A sum of squares for the XY model in a field on an infinite comb

Each site has a spin ½ with Pauli matrices X, Y, Z, and a string is a product of these. H is the sum of h over all shifts of the site numbers by multiples of 2. Enclose the ground-state energy per cell, e₀, for
  (a) h = X₁X₂ + X₁X₃ − Y₁Y₂ − 2Y₁Y₃ − 5Z₁ − Z₂
  (b) h = −4X₁X₂ − X₁X₃ − 3Y₁Y₂ − 2Y₁Y₃ − 2Z₁ − 2Z₂

Bounds are rounded outwards (lower ones down, upper ones up). Unless stated otherwise, percentages come from the rounded numbers as printed.

(a) Giving each term its own lowest eigenvalue, e₀ ≥ −11. The aim is to write the energy as a constant plus squares A†A, whose means cannot be negative. H is unchanged by shifts. Average the ground state over them, and write ≃ between operators that then have equal means. In A†A, two strings with real coefficients leave a cross term only if they commute, and a relative factor i reverses that. Take
  A₁ = 6 + X₁X₃ + X₃X₄ − Y₃Y₄ − 2Y₃Y₅ − 5Z₃
    A₁² = 68 + 12X₁X₃ + 12X₃X₄ − 12Y₃Y₄ − 24Y₃Y₅ − 60Z₃ + 2X₁X₄ + 2Z₃Z₄ + 4Y₄Y₅ ≃ 68 + 12X₁X₃ + 12X₁X₂ − 12Y₁Y₂ − 24Y₁Y₃ − 60Z₁ + 2X₁X₄ + 2Z₁Z₂ + 4Y₂Y₃
  A₂ = 6 − 6Z₄ − X₁X₄ − 2Y₄Y₅
    A₂² = 77 − 72Z₄ − 12X₁X₄ − 24Y₄Y₅ ≃ 77 − 72Z₂ − 12X₁X₄ − 24Y₂Y₃
Let W = 6A₁² + A₂², and compare it with the energy term by term:
operator | coefficient in W | in 72h
X₁X₂ | 6·12 = 72 | 72
X₁X₃ | 6·12 = 72 | 72
Y₁Y₂ | 6·(−12) = −72 | −72
Y₁Y₃ | 6·(−24) = −144 | −144
Z₁ | 6·(−60) = −360 | −360
Z₂ | −72 | −72
X₁X₄ | 6·2 − 12 = 0 | 0
Z₁Z₂ | 6·2 = 12 | 0
Y₂Y₃ | 6·4 − 24 = 0 | 0
1 | 6·68 + 77 = 485 | 0
So 72h ≃ W − 485 − 12Z₁Z₂. As ⟨W⟩ ≥ 0 and no string's mean exceeds 1 in size, e₀ ≥ (−485 − 12)/72 = −497/72 ≥ −6.9028.

For an upper bound, take these blocks side by side (unnormalized, with Z = 1 on ↑), repeated every four sites:
  6|↑↑↑⟩ − |↑↓↓⟩ − |↓↓↑⟩ on sites 1, 3 and 4, with ⟨X₁⟩ = ⟨Y₁⟩ = ⟨X₃⟩ = ⟨Y₃⟩ = 0, ⟨Z₁⟩ = ⟨Z₄⟩ = 18/19, ⟨Z₃⟩ = 17/19, ⟨X₁X₃⟩ = ⟨X₃X₄⟩ = −6/19, ⟨Y₁Y₃⟩ = ⟨Y₃Y₄⟩ = 6/19
  |↑⟩ on site 2, with ⟨X₂⟩ = ⟨Y₂⟩ = 0, ⟨Z₂⟩ = 1
A term's mean is the product of its parts' means in the blocks. The terms of h and of its shift by 2 give e₀ ≤ [−6/19 − 2·(6/19) − 5·(18/19) − 1 − 6/19 − 6/19 − 5·(17/19) − 18/19]/2 = −121/19 ≤ −6.3684.

Hence −6.9028 ≤ e₀ ≤ −6.3684, a gap of 8.4% of the trial energy's depth below the spectrum's mean (at 0). A ring of 12 sites gives −6.726 (uncertified). Of the unrounded lower bound's slack in that ring, in shares rounded to add up, the squares in turn hold 42%, 51%, and the leftover terms 7%.

(b) Term by term, e₀ ≥ −14. Average as before. Take
  A₁ = 2 − 5X₁X₃ − Y₁Y₂ + 3Z₁ − 2iY₁X₂ + 2iX₁Y₃ + 4iX₁Z₃Y₄
    A₁†A₁ = 63 − 20X₁X₃ − 4Y₁Y₂ + 12Z₁ − 20Z₁X₂X₃ + 20Z₃ − 40Y₃Y₄ + 4Z₂ − 4Z₁Y₂Y₃ − 8Z₁Y₂Z₃Y₄ − 12X₁X₂ − 12Y₁Y₃ − 24Y₁Z₃Y₄ ≃ 63 − 20X₁X₃ − 44Y₁Y₂ + 32Z₁ − 20Z₁X₂X₃ + 4Z₂ − 4Z₁Y₂Y₃ − 8Z₁Y₂Z₃Y₄ − 12X₁X₂ − 12Y₁Y₃ − 24Y₁Z₃Y₄
  A₂ = 3 − 2X₁X₂ + iX₁Y₂ − Y₁Y₅
    A₂†A₂ = 15 − 12X₁X₂ − 6Y₁Y₅ + 4Z₂ − 2Z₁Y₂Y₅
  A₃ = 8 − 2X₃X₅ − 8Y₃Y₄ − 12Z₃ − 3iY₁X₃ + 10iY₃X₄ − 2iX₃Y₅ − iZ₁Y₂X₃
    A₃†A₃ = 390 − 32X₃X₅ − 128Y₃Y₄ − 192Z₃ + 40Z₃X₄X₅ − 8Z₅ + 48Y₁Z₃Y₄ − 160Z₄ + 32Z₃Y₄Y₅ + 16Z₁Y₂Z₃Y₄ − 72Y₁Y₃ − 240X₃X₄ − 48Y₃Y₅ − 24Z₁Y₂Y₃ + 12Y₁Y₅ + 4Z₁Y₂Y₅ ≃ 390 − 32X₁X₃ − 128Y₁Y₂ − 200Z₁ + 40Z₁X₂X₃ + 48Y₁Z₃Y₄ − 160Z₂ + 8Z₁Y₂Y₃ + 16Z₁Y₂Z₃Y₄ − 120Y₁Y₃ − 240X₁X₂ + 12Y₁Y₅ + 4Z₁Y₂Y₅
Let W = 2A₁†A₁ + 2A₂†A₂ + A₃†A₃:
operator | in W | in 72h
X₁X₂ | 2·(−12) + 2·(−12) − 240 = −288 | −288
X₁X₃ | 2·(−20) − 32 = −72 | −72
Y₁Y₂ | 2·(−44) − 128 = −216 | −216
Y₁Y₃ | 2·(−12) − 120 = −144 | −144
Z₁ | 2·32 − 200 = −136 | −144
Z₂ | 2·4 + 2·4 − 160 = −144 | −144
Z₁X₂X₃ | 2·(−20) + 40 = 0 | 0
Z₁Y₂Y₃ | 2·(−4) + 8 = 0 | 0
Z₁Y₂Z₃Y₄ | 2·(−8) + 16 = 0 | 0
Y₁Z₃Y₄ | 2·(−24) + 48 = 0 | 0
Y₁Y₅ | 2·(−6) + 12 = 0 | 0
Z₁Y₂Y₅ | 2·(−2) + 4 = 0 | 0
1 | 2·63 + 2·15 + 390 = 546 | 0
So 72h ≃ W − 546 − 8Z₁. Thus e₀ ≥ (−546 − 8)/72 = −277/36 ≥ −7.6945.

For an upper bound, take the uniform mixture with X₁X₂ = Y₁Y₂ = 1, repeated every two sites. Only products of the fixed strings have nonzero means, so ⟨X₁X₃⟩ = ⟨Y₁Y₃⟩ = ⟨Z₁⟩ = ⟨Z₂⟩ = 0. This gives ⟨h⟩ = −4 − 3 = −7.

Hence −7.6945 ≤ e₀ ≤ −7, a gap of 9.9% of the trial energy's depth below the spectrum's mean (at 0). A ring of 12 sites gives −7.357. The squares hold 27%, 26%, 15%, and the leftover terms 32%.